Does a stack of five dielectric layers reflect at every angle up to 60°?

An infinite stack of period 1 has thicknesses d = 0.2, 0.35, 0.2, 0.1 and 0.15 and permittivities ε = 4, 20, 2.5, 20 and 2. Let ν be the period over the vacuum wavelength, and λ = (2πν)². Light that has angle θ in vacuum obeys −(p u′)′ = λ w u, with p = 1 and w = ε − sin²θ for TE waves, or p = 1/ε and w = 1 − sin²θ/ε for TM waves. The first gap runs from ν₁ to ν₂. Is any frequency in it for both polarizations and all θ ≤ 60°?

Bounds are rounded outwards (lower ones down, upper ones up). Percentages come from the printed numbers.

As θ grows w falls, so by min–max every edge rises, and only ν₂ at 0° and ν₁ at 60° matter. At 0° the two polarizations have the same bands, so start there with TE. The edges are the two lowest antiperiodic eigenvalues λⱼ = 1/xⱼ, and by Hadamard's theorem the period's transfer matrix has (2 + tr T)/4 = Π(1 − λxⱼ). A layer with r = d/p, m = wd and φ² = λrm multiplies (u, pu′) by [[cos φ, r sin φ/φ], [−λm sin φ/φ, cos φ]]. The running product T is a power series with exact rational coefficients, shown here cut short and rounded:

through layer | r | m | T₁₁ | T₁₂ | T₂₁ | T₂₂
1 | 0.2 | 0.8 | 1 − 0.08λ + 0.0010667λ² | 0.2 − 0.0053333λ | −0.8λ + 0.021333λ² | 1 − 0.08λ + 0.0010667λ²
2 | 0.35 | 7 | 1 − 1.585λ + 0.47097λ² | 0.55 − 0.42125λ | −7.8λ + 4.4197λ² | 1 − 2.705λ + 0.95817λ²
3 | 0.2 | 0.5 | 1 − 3.195λ + 1.4606λ² | 0.75 − 0.99308λ | −8.3λ + 5.6105λ² | 1 − 3.03λ + 1.3090λ²
4 | 0.1 | 2 | 1 − 4.125λ + 2.3705λ² | 0.85 − 1.3744λ | −10.3λ + 12.897λ² | 1 − 4.63λ + 3.6499λ²
5 | 0.15 | 0.3 | 1 − 5.6925λ + 4.4095λ² | 1 − 2.0892λ | −10.6λ + 14.369λ² | 1 − 4.9075λ + 4.1684λ²

The full, unrounded product has
(2 + tr T)/4 ≈ 1 − 2.65 λ + 2.144472 λ² − 0.6671559 λ³ + 0.1076979 λ⁴ − 0.01062143 λ⁵ + …

The xⱼ are the Green's operator's eigenvalues, all positive, and Newton's identities give its traces sₙ = Σ xⱼⁿ:
s₁ = Σr Σm/4 = 1×10.6/4 = 2.65
s₂ ≈ 2.65 s₁ − 2.144472 × 2 ≈ 2.733556
s₃ ≈ 2.65 s₂ − 2.144472 s₁ + 0.6671559 × 3 ≈ 3.562540
s₄ ≈ 2.65 s₃ − 2.144472 s₂ + 0.6671559 s₁ − 0.1076979 × 4 ≈ 4.915868
s₅ ≈ 2.65 s₄ − 2.144472 s₃ + 0.6671559 s₂ − 0.1076979 s₁ + 0.01062143 × 5 ≈ 6.978699

Since x₁ ≤ s₁, ν₁ ≥ 0.0977 (Lyapunov, Krein). The ratio sₙ/sₙ₋₁ bounds x₁ from below, being a weighted mean of the xⱼ. Likewise the roots of (s₃ − xs₂)(s₅ − xs₄) = (s₄ − xs₃)² are Ritz values, and bound x₁ and x₂ from below. From these s₂ to s₅, x² − 2.09579x + 0.933022 ≈ 0, so x₁ ≥ 1.4541 and x₂ ≥ 0.641. Each leaves less of s₅ for the other: x₁⁵ + x₂⁵ ≤ s₅, with x₂ ≤ x₁, gives x₁ ≤ 1.4703 and x₂ ≤ 0.863. The exact traces confirm all four. Without rounding, in terms of ν = 1/(2π√x), and ending at other traces, against a true gap of about 0.05282 (uncertified, from the roots of 2 + tr T):

last trace | ν₁ | ν₂ | share of the gap proved
1 | ≥ 0.0977 | ≥ 0.138 | none
2 | [0.123, 0.157] | ≥ 0.147 | none
3 | [0.128, 0.140] | ≥ 0.151 | 20.8%
4 | [0.1304, 0.1346] | [0.157, 0.306] | 42.4%
5 | [0.13125, 0.13199] | [0.171, 0.199] | 73.9%
6 | [0.131466, 0.131542] | [0.1808, 0.1867] | 93.3%
7 | [0.1314901, 0.1314974] | [0.1836, 0.1848] | 98.6%
8 | [0.1314924, 0.1314932] | [0.18417, 0.18440] | 99.7%
9 | [0.1314927, 0.1314928] | [0.184286, 0.184330] | 99.9%

For TM at 60°:

through layer | r | m | T₁₁ | T₁₂ | T₂₁ | T₂₂
1 | 0.8 | 0.1625 | 1 − 0.065λ + 0.00070417λ² | 0.8 − 0.017333λ | −0.1625λ + 0.0035208λ² | 1 − 0.065λ + 0.00070417λ²
2 | 7 | 0.336875 | 1 − 2.3816λ + 0.78075λ² | 7.8 − 4.1667λ | −0.499375λ + 0.34941λ² | 1 − 1.5136λ + 0.42080λ²
3 | 0.5 | 0.14 | 1 − 2.6663λ + 1.0419λ² | 8.3 − 5.2023λ | −0.639375λ + 0.70194λ² | 1 − 2.6406λ + 1.0701λ²
4 | 2 | 0.09625 | 1 − 4.0413λ + 2.7450λ² | 10.3 − 11.347λ | −0.735625λ + 1.0232λ² | 1 − 3.5357λ + 1.8521λ²
5 | 0.3 | 0.09375 | 1 − 4.276λ + 3.1099λ² | 10.6 − 12.553λ | −0.829375λ + 1.4129λ² | 1 − 4.5154λ + 2.9701λ²

The full, unrounded product has
(2 + tr T)/4 ≈ 1 − 2.19784375 λ + 1.520000 λ² − 0.4098423 λ³ + 0.05790470 λ⁴ − 0.005024283 λ⁵ + …

s₁ = Σr Σm/4 = 10.6×0.829375/4 = 2.19784375
s₂ ≈ 2.19784375 s₁ − 1.520000 × 2 ≈ 1.790517
s₃ ≈ 2.19784375 s₂ − 1.520000 s₁ + 0.4098423 × 3 ≈ 1.824081
s₄ ≈ 2.19784375 s₃ − 1.520000 s₂ + 0.4098423 s₁ − 0.05790470 × 4 ≈ 1.956610
s₅ ≈ 2.19784375 s₄ − 1.520000 s₃ + 0.4098423 s₂ − 0.05790470 s₁ + 0.005024283 × 5 ≈ 2.159405

From these s₂ to s₅, x² − 1.68929x + 0.628192 ≈ 0, so x₁ ≥ 1.1365 and x₂ ≥ 0.552. Then x₁ ≤ 1.1609 and x₂ ≤ 0.766. The exact traces confirm all four. Without rounding, in terms of ν = 1/(2π√x), and ending at other traces, against a true gap of about 0.047103:

last trace | ν₁ | ν₂ | share of the gap proved
1 | ≥ 0.107 | ≥ 0.151 | none
2 | [0.137, 0.177] | ≥ 0.163 | none
3 | [0.143, 0.158] | ≥ 0.166 | 17.0%
4 | [0.1463, 0.1528] | [0.170, 0.355] | 36.5%
5 | [0.1477, 0.1493] | [0.181, 0.215] | 67.3%
6 | [0.14820, 0.14839] | [0.1916, 0.1982] | 91.7%
7 | [0.148263, 0.148283] | [0.1946, 0.1959] | 98.3%
8 | [0.1482701, 0.1482721] | [0.19524, 0.19546] | 99.7%
9 | [0.1482707, 0.1482710] | [0.195351, 0.195389] | 99.95%

So ν₁ at 60° lies in [0.1482707, 0.1482710] for TM, and nine traces likewise put it in [0.13494, 0.13495] for TE, against [0.184286, 0.184330] for ν₂ at 0°. Hence 0.1482710 < ν < 0.184286 is in the gap throughout, which is 68% of the gap proved at 0°.